A wire network of four cells at flux 1/6 per square

1 1 · ·
· 2 2 2
3 4 · ·

Equal digits mark the unit squares of one cell, and thin wires follow the cells' outlines. With f = 1/6 flux quanta per square, bound the lowest eigenvalue λ of (−i d/ds − a)², where a is the vector potential along a wire and junctions are Kirchhoff. In a superconductor, λ sets the Little–Parks shift of Tc.

Bounds are rounded outwards (lower ones down, upper ones up). Percentages come from the printed bounds.

From the picture's lower left corner, the junctions are at A(1, 2), B(2, 2), C(1, 1), D(2, 1), E(1, 0). A ring of length P whose flux is δ from an integer costs at least (2πδ/P)². Share out each wire's kinetic energy among rings:

cells enclosed | wires | P | flux | level | share | share×level ≥
1 | AB AB′ | 6 | 1/3 | π²/81 | 1/2 | 0.0609
2 | AB AC BD CD | 8 | 1/2 | π²/64 | 2/5 | 0.0616
3 | CE CE′ | 4 | 1/6 | π²/144 | 3/5 | 0.0411
4 | CD CE DE | 4 | 1/6 | π²/144 | 3/10 | 0.0205
2, 4 | AB AC BD CE DE | 10 | 2/3 | π²/225 | 1/10 | 0.0043
3, 4 | CD CE′ DE | 6 | 1/3 | π²/81 | 3/10 | 0.0365
1, 2, 3, 4 | AB′ AC BD CE′ DE | 16 | 7/6 | π²/2304 | 1/10 | 0.0004

No wire's shares may exceed 1 in all, and each wire collects share×level from every ring through it. The phase θ is for later.

wire | cells beside it | ℓ | θ = 2πf∫x dy | share used | cost per probability
AB | 1, 2 | 1 | 0 | 1 | 0.0609 + 0.0616 + 0.0043 = 0.1268
AB′ | 1 | 5 | −2π/3 | 3/5 | 0.0609 + 0.0004 = 0.0613
AC | 2 | 1 | −π/3 | 3/5 | 0.0616 + 0.0043 + 0.0004 = 0.0663
BD | 2 | 5 | −4π/3 | 3/5 | 0.0616 + 0.0043 + 0.0004 = 0.0663
CD | 2, 4 | 1 | 0 | 1 | 0.0616 + 0.0205 + 0.0365 = 0.1186
CE | 3, 4 | 1 | −π/3 | 1 | 0.0411 + 0.0205 + 0.0043 = 0.0659
CE′ | 3 | 3 | 0 | 1 | 0.0411 + 0.0365 + 0.0004 = 0.0780
DE | 4 | 2 | −2π/3 | 4/5 | 0.0205 + 0.0043 + 0.0365 + 0.0004 = 0.0617

The cheapest wire bounds the whole, so λ ≥ 0.0613, set by AB′. From above, London's trial state has constant modulus. If its phase winds (0, 1, 0, 0) times around the cells, its loop currents 2πj obey Kirchhoff's equations, with lengths as resistances and winding − flux as the source:

6j₁ − j₂ = −1/3
−j₁ + 8j₂ − j₄ = 1 − 1/2
4j₃ − j₄ = −1/6
−j₂ − j₃ + 4j₄ = −1/6

Thus j ≈ (−0.046990, 0.051395, −0.052129, −0.041850), and Σj×(right side) ≈ 0.05702. Times 4π², over the total length 19, this gives λ ≤ 0.1185. The windings (0, 0, 0, 0) give the next-lowest value, 0.1796.

Solving on each wire gives an exact count. The levels below k² number Σ⌊kℓ/π⌋ plus the negative pivots of the Hermitian matrix with diagonal Σ cot kℓ and off-diagonals −Σexp(iθ)/sin kℓ.

Here every kℓ is below π, so only the pivots count.

k | pivots, A to E | count
0.3397 | 5.53, 1.31, 5.90, 2.49, 0.00018 | 0
0.3398 | 5.53, 1.31, 5.90, 2.49, −0.0033 | 1

The count gives 0.115396 ≤ λ ≤ 0.115465. The rings reach 53% of that upper bound, and London's exceeds it by 2.6%.

The three methods at this and other fields:

flux f | rings' bound, best shares | λ | London's bound | windings
1/16 | 0.0160 | 0.0250 to 0.0251 | 0.0253 | (0, 0, 0, 0)
1/8 | 0.0562 | 0.0945 to 0.0946 | 0.101 | (0, 0, 0, 0)
1/6 | 0.0642 | 0.115396 to 0.115465 | 0.119 | (0, 1, 0, 0)
3/16 | 0.0663 | 0.118 to 0.119 | 0.125 | (0, 1, 0, 0)
1/4 | 0.0485 | 0.134 to 0.135 | 0.176 | (0, 1, 0, 0)
3/8 | 0.0493 | 0.0973 to 0.0974 | 0.229 | (1, 1, 0, 0)
1/2 | 0.0459 | 0.0829 to 0.0830 | 0.252 | (1, 2, 1, 0)